Ground-state bootstrap of two planar rotors with dipole-like coupling

The angles φⱼ have period 2π, and nⱼ = −i ∂/∂φⱼ has no cut-off. H = n₁² + n₂² + V, with
  V = −2 cos φ₁ − 4 cos φ₂ − 3 cos(φ₁ + φ₂) − cos(φ₁ − φ₂) − 4 cos 3φ₁ − 4 cos 3φ₂.
Bound the ground energy E₀ on both sides.

Bounds, including derived ones, are rounded outwards (lower ones down, upper ones up). Gaps and growth factors come from the printed numbers.

The ground state is invariant under (φ₁, φ₂) → (−φ₁, −φ₂). For an angle θ, write i[H, θ] = 2κm with [θ, m] = i, and V′ = i[m, V]. The stationarity of m sin tθ is the recursion 2κt⟨m cos tθ m⟩ = ⟨V′ sin tθ⟩ − ½κt³⟨cos tθ⟩. For instance, at t = 1:
  θ = 3φ₁: κ = 9, m = (1/3)n₁, V′ = (2 sin φ₁ + 3 sin(φ₁ + φ₂) + sin(φ₁ − φ₂) + 12 sin 3φ₁)/3
    ⟨m cos θ m⟩ = (12 + 2⟨cos 2φ₁⟩ − 27⟨cos 3φ₁⟩ + ⟨cos(2φ₁ + φ₂)⟩ + 3⟨cos(2φ₁ − φ₂)⟩ − 2⟨cos 4φ₁⟩ − 3⟨cos(4φ₁ + φ₂)⟩ − ⟨cos(4φ₁ − φ₂)⟩ − 12⟨cos 6φ₁⟩)/108
  θ = φ₁ + φ₂: κ = 2, m = 0.5n₁ + 0.5n₂, V′ = sin φ₁ + 2 sin φ₂ + 3 sin(φ₁ + φ₂) + 6 sin 3φ₁ + 6 sin 3φ₂
    ⟨m cos θ m⟩ = 0.375 + 0.25⟨cos φ₁⟩ + 0.125⟨cos φ₂⟩ − 0.25⟨cos(φ₁ + φ₂)⟩ − 0.125⟨cos(2φ₁ + φ₂)⟩ + 0.75⟨cos(2φ₁ − φ₂)⟩ − 0.25⟨cos(φ₁ + 2φ₂)⟩ + 0.75⟨cos(φ₁ − 2φ₂)⟩ − 0.375⟨cos(2φ₁ + 2φ₂)⟩ − 0.75⟨cos(4φ₁ + φ₂)⟩ − 0.75⟨cos(φ₁ + 4φ₂)⟩

For a real periodic F, H is the local energy ε = (H exp F)/exp F plus a positive form in the operators ∂ⱼ − ∂ⱼF. Take
  F = 1.69 cos φ₁ + 2.16 cos φ₂ + 0.43 cos(φ₁ + φ₂) + 0.31 cos(φ₁ − φ₂) + 0.17 cos 3φ₁ + 0.13 cos 3φ₂
  ∂₁F = −1.69 sin φ₁ − 0.43 sin(φ₁ + φ₂) − 0.31 sin(φ₁ − φ₂) − 0.51 sin 3φ₁
  ∂₂F = −2.16 sin φ₂ − 0.43 sin(φ₁ + φ₂) + 0.31 sin(φ₁ − φ₂) − 0.39 sin 3φ₂
  ε = −4.24795 − 1.9084 cos φ₁ − 3.0906 cos φ₂ + 0.56615 cos 2φ₁ − 2.14 cos(φ₁ + φ₂) − 0.38 cos(φ₁ − φ₂) + 1.4904 cos 2φ₂ − 2.47 cos 3φ₁ + 0.5686 cos(2φ₁ + φ₂) + 0.3046 cos(2φ₁ − φ₂) + 0.8079 cos(φ₁ + 2φ₂) + 0.5019 cos(φ₁ − 2φ₂) − 2.83 cos 3φ₂ + 0.8619 cos 4φ₁ + 0.1849 cos(2φ₁ + 2φ₂) + 0.0961 cos(2φ₁ − 2φ₂) + 0.8424 cos 4φ₂ + 0.2193 cos(4φ₁ + φ₂) + 0.1581 cos(4φ₁ − φ₂) + 0.1677 cos(φ₁ + 4φ₂) + 0.1209 cos(φ₁ − 4φ₂) + 0.13005 cos 6φ₁ + 0.07605 cos 6φ₂
A sum of squares proves ε ≥ −10.25, so E₀ ≥ −10.25.

At level L, an operator O combines products of up to L of V's exponentials, and of up to L − 1 with one nⱼ. Every state has ⟨O†O⟩ ≥ 0, and the ground state is stationary and has ⟨O†[H, O]⟩ ≥ 0 too. The least and greatest ⟨H⟩ that they allow bound E₀, by exactly checked semidefinite duals. The gap is from the lower bound to the best trial energy, relative to the zero-point energy, E₀ − min V ≈ 8.18.

L | operators | lower, from ⟨O†O⟩ alone | lower | upper | gap | seconds
1 | 15 | −10.48 | −10.34 | none | 0.063 | 0.1
2 | 83 | −9.82442 | −9.824289 | 1.13 | 3.7×10⁻⁶ | 10

Trial states give E₀ ≤ −9.8194 (a product state) and E₀ ≤ −9.824259 (all |nⱼ| ≤ 15). With constraints left out at level 2:

restriction | lower | distance from the best trial energy grows by
no new operator uses 3φ₁ | −9.8255 | ×41
no new operator uses 3φ₂ | −9.82482 | ×19
no new operator uses φ₂ | −9.824302 | ×1.4

The constraints bound other means too. The last two columns are uncertified.

mean of | certified at level 2, with ⟨H⟩ ≤ the trial energy | an optimum of ⟨O†O⟩ ≥ 0 at level 1 | product state
cos(φ₁ − φ₂) | [0.85736, 0.85746] | 0.82 | 0.86
cos(φ₁ + φ₂) | [0.86686, 0.86694] | 0.83 | 0.86
cos 3φ₁ | [0.52232, 0.52245] | 0.59 | 0.52
cos 3φ₂ | [0.53973, 0.53978] | 0.59 | 0.54

O = −sin φ₁ + 0.5 sin φ₂ + 0.1 sin(φ₁ − φ₂) + 0.1 sin 3φ₁ has zero mean, ⟨O[H, O]⟩ ≤ 0.622 and ⟨O²⟩ ≥ 0.096, so E₁ − E₀ ≤ 6.480 (diagonalization gives 5.907). Second-order perturbation theory gives −14.28, which is provably too low. The harmonic approximation min V + ½Σω, with min V ≈ −18 and ω ≈ 9.03, 9.51, gives −8.73, which is provably too high.